Charge transfer with four strictly correlated electrons on 9 sites of a simple cubic lattice

A finite lattice model has four electrons, at most two per site. The sites are A (0,0,0), B (1,0,0), C (1,1,0), D (4,1,0), E (4,0,1), F (4,1,1), G (4,1,2), H (5,1,2), J (5,2,2). The Coulomb pair energy 36/r is rounded to w = 36, 25, 21, 18, 16, 15, 12, 11, 11, 10, 10, 9, 8, 8, 8, 7, 7, 6 at squared distances r² = 1, 2, 3, 4, 5, 6, 9, 10, 11, 13, 14, 17, 18, 20, 21, 24, 30, 33. A pair on one site has w = 50. For 0 ≤ x ≤ 0.9 the mean occupations are ρ = A 1 − x, B 0.6, C 0.9 − x, D 0.4, E 0.4, F 0.4, G 0.3, H x, J x. A plan is a mixture of configurations (lists of occupied sites) with these means, and V(x) is the least mean repulsion of any plan.

The pair energies are
   A  B  C  D  E  F  G  H  J
A 50 36 25  9  9  8  8  7  6
B    50 36 11 11 11 10  8  7
C       50 12 11 11 10  8  8
D          50 25 36 18 16 15
E             50 36 25 21 15
F                50 36 25 21
G                   50 36 25
H                      50 36
J                         50

Lower bounds. For a potential u on the sites, let c be the least of repulsion minus summed u over the 414 configurations. Averaging over a plan gives V(x) ≥ c + Σ u_i ρ_i(x), a line of slope u_H + u_J − u_A − u_C. Each u below is optimal at the stated x, and a configuration that attains c is in brackets.
1. At x = 0, u = (40, 54, 44, 17, 23, 22, 14, 7, 0) has c = 128 − 161 = −33 (ABCE) and Σuρ = 141 − 77x, so V ≥ 108 − 77x.
2. At x = 0.9, u = (0, 5, 6, 35, 42, 52, 60, 65, 52) has c = 94 − 160 = −66 (ADGH) and Σuρ = 78 + 111x, so V ≥ 12 + 111x.
3. Lines 1 and 2 cross at x ≈ 0.51, where u = (6, 11, 0, 6, 13, 16, 15, 20, 12) has c = 92 − 50 = 42 (ABEH) and Σuρ = 31.1 + 26x, so V ≥ 73.1 + 26x.
4. Lines 1 and 3 cross at x ≈ 0.34, where u = (14, 29, 19, 15, 21, 27, 15, 5, 0) has c = 92 − 73 = 19 (ABDG) and Σuρ = 78.2 − 28x, so V ≥ 97.2 − 28x.
5. Lines 2 and 3 cross at x ≈ 0.72, where u = (0, 5, 6, 19, 26, 36, 33, 38, 25) has c = 84 − 80 = 4 (ACFH) and Σuρ = 50.7 + 57x, so V ≥ 54.7 + 57x.
6. Lines 1 and 4 cross at x ≈ 0.22, where u = (33, 48, 38, 18, 21, 27, 12, 5, 0) has c = 127 − 146 = −19 (ABCF) and Σuρ = 126 − 66x, so V ≥ 107 − 66x.
7. Lines 3 and 4 cross at x ≈ 0.45, where u = (6, 21, 10, 6, 13, 17, 15, 7, 0) has c = 92 − 48 = 44 (ABDG) and Σuρ = 46.5 − 9x, so V ≥ 90.5 − 9x.
8. Lines 3 and 5 cross at x ≈ 0.59, where u = (6, 11, 0, 12, 19, 28, 21, 26, 18) has c = 95 − 71 = 24 (ABFH) and Σuρ = 42.5 + 38x, so V ≥ 66.5 + 38x.
9. Lines 2 and 5 cross at x ≈ 0.79, where u = (0, 5, 6, 35, 42, 52, 49, 54, 41) has c = 87 − 131 = −44 (ADEH) and Σuρ = 74.7 + 89x, so V ≥ 30.7 + 89x.
10. Lines 1 and 6 cross at x ≈ 0.09, where u = (36, 50, 40, 17, 23, 26, 14, 7, 0) has c = 127 − 152 = −25 (ABCF) and Σuρ = 132.6 − 69x, so V ≥ 107.6 − 69x.
11. Lines 4 and 6 cross at x ≈ 0.26, where u = (17, 32, 22, 18, 21, 27, 12, 5, 0) has c = 101 − 88 = 13 (ABDE) and Σuρ = 86 − 34x, so V ≥ 99 − 34x.
12. Lines 4 and 7 cross at x ≈ 0.35, where u = (6, 21, 10, 6, 13, 18, 15, 6, 0) has c = 92 − 48 = 44 (ABDG) and Σuρ = 46.9 − 10x, so V ≥ 90.9 − 10x.
13. Lines 3 and 7 cross at x ≈ 0.50, where u = (6, 20, 9, 6, 13, 16, 15, 8, 0) has c = 92 − 47 = 45 (ABDG) and Σuρ = 44.6 − 7x, so V ≥ 89.6 − 7x.
14. Lines 5 and 8 cross at x ≈ 0.62, where u = (0, 5, 6, 19, 26, 36, 29, 34, 25) has c = 84 − 76 = 8 (ACFH) and Σuρ = 49.5 + 53x, so V ≥ 57.5 + 53x.

Upper bounds. At both ends, and wherever the highest line changes, a plan attains it:
x = 0: 0.4 ABCF + 0.2 ACDE + 0.1 ABCE + 0.1 ABDG + 0.1 ACDG + 0.1 ACEG costs 0.4·127 + 0.2·91 + 0.1·128 + 0.1·92 + 0.1·82 + 0.1·88 = 108.
Lines 1 and 10, x = 0.4/8 = 0.05: 0.4 ABCF + 0.2 ACDE + 0.15 ABDG + 0.1 ACEG + 0.05 ACDG + 0.05 ACEH + 0.05 BCEJ costs 0.4·127 + 0.2·91 + 0.15·92 + 0.1·88 + 0.05·82 + 0.05·81 + 0.05·88 = 104.15.
Lines 10 and 6, x = 0.6/3 = 0.2: 0.3 ABDG + 0.2 ACFH + 0.2 BCEJ + 0.1 ABCF + 0.1 ACDE + 0.1 ACEF costs 0.3·92 + 0.2·84 + 0.2·88 + 0.1·127 + 0.1·91 + 0.1·100 = 93.8.
Lines 6 and 11, x = 8/32 = 0.25: 0.3 ABDG + 0.25 ACFH + 0.2 BCEJ + 0.1 ACEF + 0.05 ABDE + 0.05 ACFJ + 0.05 BCDE costs 0.3·92 + 0.25·84 + 0.2·88 + 0.1·100 + 0.05·101 + 0.05·79 + 0.05·106 = 90.5.
Lines 11 and 4, x = 1.8/6 = 0.3: 0.3 ABDG + 0.3 ACFH + 0.2 BCEJ + 0.1 ACEF + 0.1 BDEJ costs 0.3·92 + 0.3·84 + 0.2·88 + 0.1·100 + 0.1·84 = 88.8.
Lines 4 and 12, x = 6.3/18 = 0.35: 0.35 ACFH + 0.2 ABDG + 0.2 BDEJ + 0.1 BCEJ + 0.05 ABFJ + 0.05 ACEG + 0.05 BCEG costs 0.35·84 + 0.2·92 + 0.2·84 + 0.1·88 + 0.05·89 + 0.05·88 + 0.05·103 = 87.4.
Lines 12 and 7, x = 0.4: 0.4 ACFH + 0.2 ABDG + 0.2 BDEJ + 0.1 BCEJ + 0.1 BEGJ costs 0.4·84 + 0.2·92 + 0.2·84 + 0.1·88 + 0.1·93 = 86.9.
Lines 7 and 13, x = 0.9/2 = 0.45: 0.4 ACFH + 0.2 BDEJ + 0.1 ABDG + 0.1 BDGJ + 0.1 BEGJ + 0.05 ABEJ + 0.05 BCEH costs 0.4·84 + 0.2·84 + 0.1·92 + 0.1·86 + 0.1·93 + 0.05·84 + 0.05·95 = 86.45.
Lines 13 and 3, x = 16.5/33 = 0.5: 0.4 ACFH + 0.2 BDEJ + 0.2 BDGJ + 0.1 ABEH + 0.1 BEGJ costs 0.4·84 + 0.2·84 + 0.2·86 + 0.1·92 + 0.1·93 = 86.1.
Lines 3 and 8, x = 6.6/12 = 0.55: 0.35 ACFH + 0.2 BDGJ + 0.15 BDEJ + 0.1 BEGJ + 0.1 BEHJ + 0.05 ABFH + 0.05 ADEH costs 0.35·84 + 0.2·86 + 0.15·84 + 0.1·93 + 0.1·98 + 0.05·95 + 0.05·87 = 87.4.
Lines 8 and 14, x = 9/15 = 0.6: 0.3 ACFH + 0.3 BDGJ + 0.2 BEHJ + 0.1 AEFJ + 0.1 BDEH costs 0.3·84 + 0.3·86 + 0.2·98 + 0.1·95 + 0.1·92 = 89.3.
Lines 14 and 5, x = 2.8/4 = 0.7: 0.2 AFHJ + 0.2 BDEH + 0.2 BDGJ + 0.1 ACFH + 0.1 BEGJ + 0.1 BEHJ + 0.1 CFHJ costs 0.2·103 + 0.2·92 + 0.2·86 + 0.1·84 + 0.1·93 + 0.1·98 + 0.1·109 = 94.6.
Lines 5 and 9, x = 24/32 = 0.75: 0.25 AFHJ + 0.2 BDEH + 0.15 BDGJ + 0.15 CFHJ + 0.1 BEGJ + 0.1 BEHJ + 0.05 BDGH costs 0.25·103 + 0.2·92 + 0.15·86 + 0.15·109 + 0.1·93 + 0.1·98 + 0.05·99 = 97.45.
Lines 9 and 2, x = 18.7/22 = 0.85: 0.2 BFHJ + 0.2 DEHJ + 0.15 AFHJ + 0.15 BDGH + 0.1 BEGJ + 0.1 BEHJ + 0.05 BDGJ + 0.05 CFHJ costs 0.2·108 + 0.2·128 + 0.15·103 + 0.15·99 + 0.1·93 + 0.1·98 + 0.05·86 + 0.05·109 = 106.35.
x = 0.9: 0.3 BFHJ + 0.2 DEHJ + 0.1 AFHJ + 0.1 BDGH + 0.1 BEGJ + 0.1 BEHJ + 0.1 DGHJ costs 0.3·108 + 0.2·128 + 0.1·103 + 0.1·99 + 0.1·93 + 0.1·98 + 0.1·146 = 111.9.
Mixing neighbouring plans attains it in between, so V is exact throughout. Its greatest sag below its end-to-end chord is 24.07, and relative to that the largest gap was 74% with 2 lines, 24% with 3, 16% with 4, 7.4% with 5 or 6, 5.4% with 7 or 8, 1.4% with 9 and 1.3% with 10 to 13.

At a kink two potentials are optimal, so their difference stops a combination of counts n from fluctuating:
x | slope | in every optimal plan
0.05 | −77 → −69 | n(F) − n(ABC) = −2
0.2 | −69 → −66 | 3n(DF) + 2n(J) − n(A) = 2, and also n(DFJ) = 1
0.25 | −66 → −34 | n(ABC) = 2
0.3 | −34 → −28 | 2n(G) + n(EFHJ) = 2
0.35 | −28 → −10 | 10n(H) + 9n(GJ) + n(ABE) = 11, and also n(GHJ) = 1
0.4 | −10 → −9 | n(H) − n(F) = 0
0.45 | −9 → −7 | n(H) − n(BCF) = −1
0.5 | −7 → 26 | 4n(HJ) − 3n(BC) = 1
0.55 | 26 → 38 | n(F) − n(ABC) = −1
0.6 | 38 → 53 | n(FGH) − n(C) − 13n(AB) = −12, and also n(AB) = 1
0.7 | 53 → 57 | n(GH) = 1
0.75 | 57 → 89 | n(ABC) = 1
0.85 | 89 → 111 | n(GHJ) = 2
For any bias b between −7 and 26, V(x) − bx is least at x = 0.5.